Four strictly correlated electrons in a dome-shaped dot with a Gaussian core

In the continuous plane, four electrons have a density ρ that is the sum of a part ∝ exp(−r²), holding 3, and a part ∝ √(1 − r²/36) for r < 6, holding 1. Pairs at distance d repel with w = exp(−d/2)/d. V is the least mean repulsion of any plan, a joint distribution of the 4 positions with density ρ.

Bounds on V are rounded outwards (lower ones down, upper ones up), and percentages come from the printed numbers.

A first bound uses only ∫r²ρ = 3·1 + 1·14.4 = 17.4. As Σ_{i<j} d² = 4Σ|r_i|² − |Σr_i|², the mean d² of the 6 pairs is at most (2/3)·17.4 = 11.6, and since w is falling and convex in d², V is at least 6 times w at that d²: V ≥ 0.32.

Upper bounds. The mean number N(r) within r is 1, 2, … at r = 0.630, 1.03, 1.78. Cut ρ into 1600 thin annuli of equal weight, deal them into 400 equally likely configurations, optimize each one's angles and rotate it at random. Placing electrons at N(r) = t, 1 + t, 2 + t, … for 0 < t < 1 gives V ≤ 1.270678, the zigzag t, 2 − t, 2 + t, 4 − t gives 1.209647, and annealing the deal gives 1.190374 (6 s).

Lower bounds. Suppose w ≥ g = u(r) + u(r′) + Σ_{l≤L} K_l(r, r′) cos lθ at all radii and mutual angles θ, where each kernel K_l is positive semidefinite. Summed over all pairs and self-pairs, its term is a sum of squared multipole moments, which average at least those of ρ (zero for l > 0). So V ≥ 3∫ρu + ½∬ρρK₀ − ½Σ∫ρK_l(r, r). A semidefinite program finds g in 18 radial splines, and interval arithmetic checks it everywhere, lowering it slightly where needed. Gaps to the best plan are relative to its repulsion:
L | unknowns | V ≥ | gap | time | g at r = r′ = 1
0 | 171 | 0.957727 | 20% | 4 s | 0.184
1 | 342 | 1.189684 | 0.058% | 5 s | 0.327 + 0.169 cos θ
2 | 513 | 1.190152 | 0.019% | 5 s | 0.329 + 0.173 cos θ + 0.002 cos 2θ
3 | 684 | 1.190171 | 0.017% | 7 s | 0.329 + 0.173 cos θ + 0.002 cos 2θ
Terms of g under 0.0005 in size are left out.

So 1.190171 ≤ V ≤ 1.190374. What follows is uncertified.

The bound's derivative approximates the Kantorovich potential v = δV/δρ; a trap −v would balance the repulsion. The last three columns are averages over the best plan, for an electron at r and for the count within r:
r | N(r) | ρ | v − v(4.9) | outward force | distance to nearest neighbour | count's variance
0.26 | 0.20 | 0.91 | 1.50 | 0.57 | 1.2 | 0.16
0.47 | 0.60 | 0.78 | 1.35 | 0.83 | 1.2 | 0.24
0.63 | 1.00 | 0.66 | 1.21 | 0.88 | 1.2 | 0.04
0.78 | 1.39 | 0.53 | 1.08 | 0.86 | 1.2 | 0.24
0.94 | 1.80 | 0.41 | 0.950 | 0.79 | 1.2 | 0.18
1.1 | 2.16 | 0.30 | 0.829 | 0.72 | 1.4 | 0.29
1.4 | 2.66 | 0.15 | 0.637 | 0.57 | 1.5 | 0.25
1.8 | 3.01 | 0.050 | 0.444 | 0.40 | 1.7 | 0.04
3.2 | 3.39 | 0.011 | 0.117 | 0.12 | 2.9 | 0.24
4.9 | 3.81 | 0.0077 | 0 | 0.034 | 4.6 | 0.16

How closely the rounded series for g follow w at r = r′ = 1:
θ | w | L = 1 | L = 2 | L = 3
15° | 3.362 | 0.490 | 0.498 | 0.498
30° | 1.491 | 0.473 | 0.480 | 0.480
45° | 0.891 | 0.447 | 0.451 | 0.451
60° | 0.607 | 0.412 | 0.415 | 0.415
75° | 0.447 | 0.371 | 0.372 | 0.372
90° | 0.349 | 0.327 | 0.327 | 0.327
105° | 0.285 | 0.283 | 0.282 | 0.282
120° | 0.243 | 0.243 | 0.242 | 0.242
150° | 0.197 | 0.181 | 0.180 | 0.180
180° | 0.184 | 0.158 | 0.158 | 0.158

Each program's dual is a relaxed pair distribution. In any plan 4 + 2⟨Σ_{i<j} cos lθ⟩ is a mean square, but these distributions need to keep it nonnegative only for l ≤ L:
l | L = 1 | L = 2 | L = 3 | plan
1 | 0.7 | 0.7 | 0.7 | 0.6
2 | −1.3 | 0.6 | 0.7 | 0.7
3 | 9 | 7 | 8 | 8
4 | 5 | 2.5 | 2.3 | 2.1
5 | 0.2 | −0.3 | 0.8 | 1.4
6 | 9 | 9 | 7 | 6

Some of the plan's configurations, as radii and angles from the outermost, with their repulsion before rounding:
1.9 at 0°, 1.8 at 132°, 1.0 at 246°, 0.18 at 64°: repulsion 1.22
2.6 at 0°, 1.5 at 143°, 0.84 at 254°, 0.32 at 49°: repulsion 1.19
3.6 at 0°, 1.3 at 148°, 0.79 at 259°, 0.42 at 40°: repulsion 1.18
4.4 at 0°, 1.2 at 158°, 0.73 at 270°, 0.51 at 46°: repulsion 1.18
4.8 at 0°, 1.1 at 174°, 0.65 at 286°, 0.59 at 62°: repulsion 1.18